The lowest energy per electron in the attractive Hubbard model on the triangular bilayer

Spin-½ electrons move on an infinite two-dimensional lattice with sites A and B in each cell. Each cell's bonds, with the far end's cell offset in brackets, are of two types:
  α: A–A(1,0), B–B(1,0), A–A(0,1), B–B(0,1), A–A(1,1), B–B(1,1), with t = 1
  β (between the layers): A–B, with t = 1.5
Each site has seven bonds.

  H = −Σ_bonds t T_ij + Σ_sites U d_i,

with T_ij = Σ_σ (c†_iσ c_jσ + h.c.), n_i = n_i↑ + n_i↓ and d_i = n_i↑ n_i↓. Here U = −8. What is the least x = x_c for which H + xN ≥ 0 at every electron number N? Then −x_c is the infimum of the energy per electron.

Bounds are rounded outwards (lower ones down, upper ones up), and Lanczos's values of Δ up; a tiny safety margin can shift even round values. Percentages come from the printed bounds.

A lower bound on x_c. A pair of energy Δ shows that x_c ≥ −Δ/2. At wave vector k the one-electron levels solve ε² + (4 cos k₁ + 4 cos k₂ + 4 cos(k₁ + k₂))ε + 3.75 + 4 cos k₁ + 4 cos k₂ + 2 cos 2k₁ + 4 cos(k₁ + k₂) + 4 cos(k₁ − k₂) + 2 cos 2k₂ + 4 cos(2k₁ + k₂) + 4 cos(k₁ + 2k₂) + 2 cos(2k₁ + 2k₂) = 0. Apply c†_A↑ c†_A↓ + c†_B↑ c†_B↓, summed over the cells R with phase exp(ik·R) at k = (0, 0), to the empty lattice. Lanczos's recursion from this state has the diagonal elements −8, −32/11, −2888/913, ≈−3.8645, ≈−2.4223 and squared couplings 33, 5312/121, 246059/6889, ≈33.250. Numbers marked ≈ are rounded from exact fractions, which the later steps use. Two vectors give Δ = −60/11 − √(784/121 + 33) ≤ −11.7378, and further ones −13.3643, −14.1388 and −14.4814.
A larger basis has every configuration, up to translation, that H reaches in a few steps from a pair within one site. With 112 of them, the lowest Δ is about −14.199 at k = (0, 0), −12.464 at (0, π/2), −10.111 at (0, π), −13.384 at (π/3, −π/3), −11.395 at (2π/3, −2π/3), −9.682 at (2π/3, 2π/3) and −10.259 at (π, π/2). At k = (0, 0) the proved bounds are:
steps | configurations | x_c is at least
1 | 16 | 5.9135
2 | 52 | 6.7051
3 | 112 | 7.0996
4 | 196 | 7.2841
6 | 436 | 7.4274
8 | 772 | 7.4761
One electron at k = (0, 0) has energy at most −7.5000, so x_c ≥ 7.5, which is better.

An upper bound. Spread the terms of one cell of H + xN over equivalent places in a cluster operator h, or in several (I, II, …). The whole is then a positive sum of symmetric copies of these, so if the empty state is lowest in each, it is an exact ground state. The table has the least x for which this was proved, with each type of term's total shared equally and with the shares optimized. In equal sharing, each of several clusters counts once for every symmetric copy that it has per cell. All sites are equivalent. Sites are named by position, so B10 is site B of cell (1,0).
row | sites | bonds | equal weights | optimized | excess over 7.5 | seconds
(a) | A00 B00; A00 A01 | 1β; 1α | 12.689 | 9.763 | 30% | <0.1
(b) | A00 B00 A01 | 1α 1β | 11.410 | 9.199 | 23% | <0.1
(c) | A00 B00 A01 B01 | 2α 2β | 9.049 | 9.049 | 21% | <0.1
(d) | A00 B00 A01 A11 | 3α 1β | 9.939 | 8.859 | 18% | <0.1
(e) | A00 B00 A01 B01 A11 | 4α 2β | 9.513 | 8.695 | 16% | 0.1
(f) | A00 B00 A01 A10 A11 | 5α 1β | 9.601 | 8.651 | 15% | 0.1
(g) | A00 B00 A01 B01 A11 B11 | 6α 3β | 8.605 | 8.605 | 15% | 0.2
(h) | A00 A01 B01 A02 A11 A12 | 7α 1β | 9.665 | 8.501 | 13% | 0.4
(i) | A00 B00 A01 B01 A10 A11 B11 | 8α 3β | 8.797 | 8.438 | 13% | 1
(j) | A00 A01 A10 A11 B11 A12 A21 | 9α 1β | 9.989 | 8.388 | 12% | 1
(k) | A00 B00 A01 B01 A10 B10 A11 B11 | 10α 4β | 8.561 | 8.370 | 12% | 3
(l) | A00 A01 A10 A11 B11 A12 A21 A22 | 12α 1β | 10.211 | 8.300 | 11% | 4

Row (a), with sites numbered from 1 as listed, has bonds β 12 in I and α 12 in II. At x = 9.77, take
  h on I = −1.5 T_12 − 3.2(d_1 + d_2)/2 + 3.907(n_1 + n_2)/2.
  h on II = −6 T_12 − 12.8(d_1 + d_2)/2 + 15.633(n_1 + n_2)/2.
With 1, 2, … electrons the lowest levels are all positive: about 0.45, 0.002, 2.76, 4.61 on I; 1.82, 0.01, 11.05, 18.47 on II. So x_c ≤ 9.77. The table's 9.763 has a separate certificate, not shown, with less rounded coefficients.

Row (b) has bonds α 13, β 12. At x = 9.2, take
  h = −6 T_13 − 1.5 T_12 − 10.891 d_1 + 1.016 d_2 − 6.125 d_3 + 10.645 n_1 + 0.392 n_2 + 7.363 n_3.
The levels are all positive: about 0.001, 0.002, 0.97, 2.51, 14.07, 20.80. So x_c ≤ 9.2. The table's 9.199 has a separate certificate.

Row (g) has bonds α 13 15 24 26 35 46, β 12 34 56. At x = 8.61, take
  h = −6(T_13 + T_15 + T_24 + T_26 + T_35 + T_46)/6 − 1.5(T_12 + T_34 + T_56)/3 − 16(d_1 + d_2 + d_3 + d_4 + d_5 + d_6)/6 + 17.22(n_1 + n_2 + n_3 + n_4 + n_5 + n_6)/6.
The levels are all positive: about 0.37, 0.004, 0.95, 1.10, 3.60, 4.92, 7.57, 8.94, 11.91, 13.63, 16.74, 18.44. So x_c ≤ 8.61. The table's 8.605 has a separate certificate.

Row (h) has bonds α 12 15 24 25 26 46 56, β 23. At x = 8.51, take
  h = −2.999(T_12 + T_24)/2 − 3(T_25 + T_26)/2 − 0.001 T_56 − 1.5 T_23 − 2.399(d_1 + d_4)/2 − 9.998 d_2 − 1.2 d_3 − 2.403(d_5 + d_6)/2 + 3.006(n_1 + n_4)/2 + 9.502 n_2 + 1.503 n_3 + 3.009(n_5 + n_6)/2.
The levels are all positive: about 0.28, 0.007, 1.23, 1.63, 2.88, 3.29, 4.58, 4.96, 6.31, 6.65, 14.76, 18.04. So x_c ≤ 8.51. The table's 8.501 has a separate certificate.

Row (l) is best, and equal weights reach only 8.561. Result: 7.5 ≤ x_c ≤ 8.3. So no larger complex can lie more than 0.8 per electron below the best of the trial states. The upper bound comes from row (l), by a separate certificate that is not shown.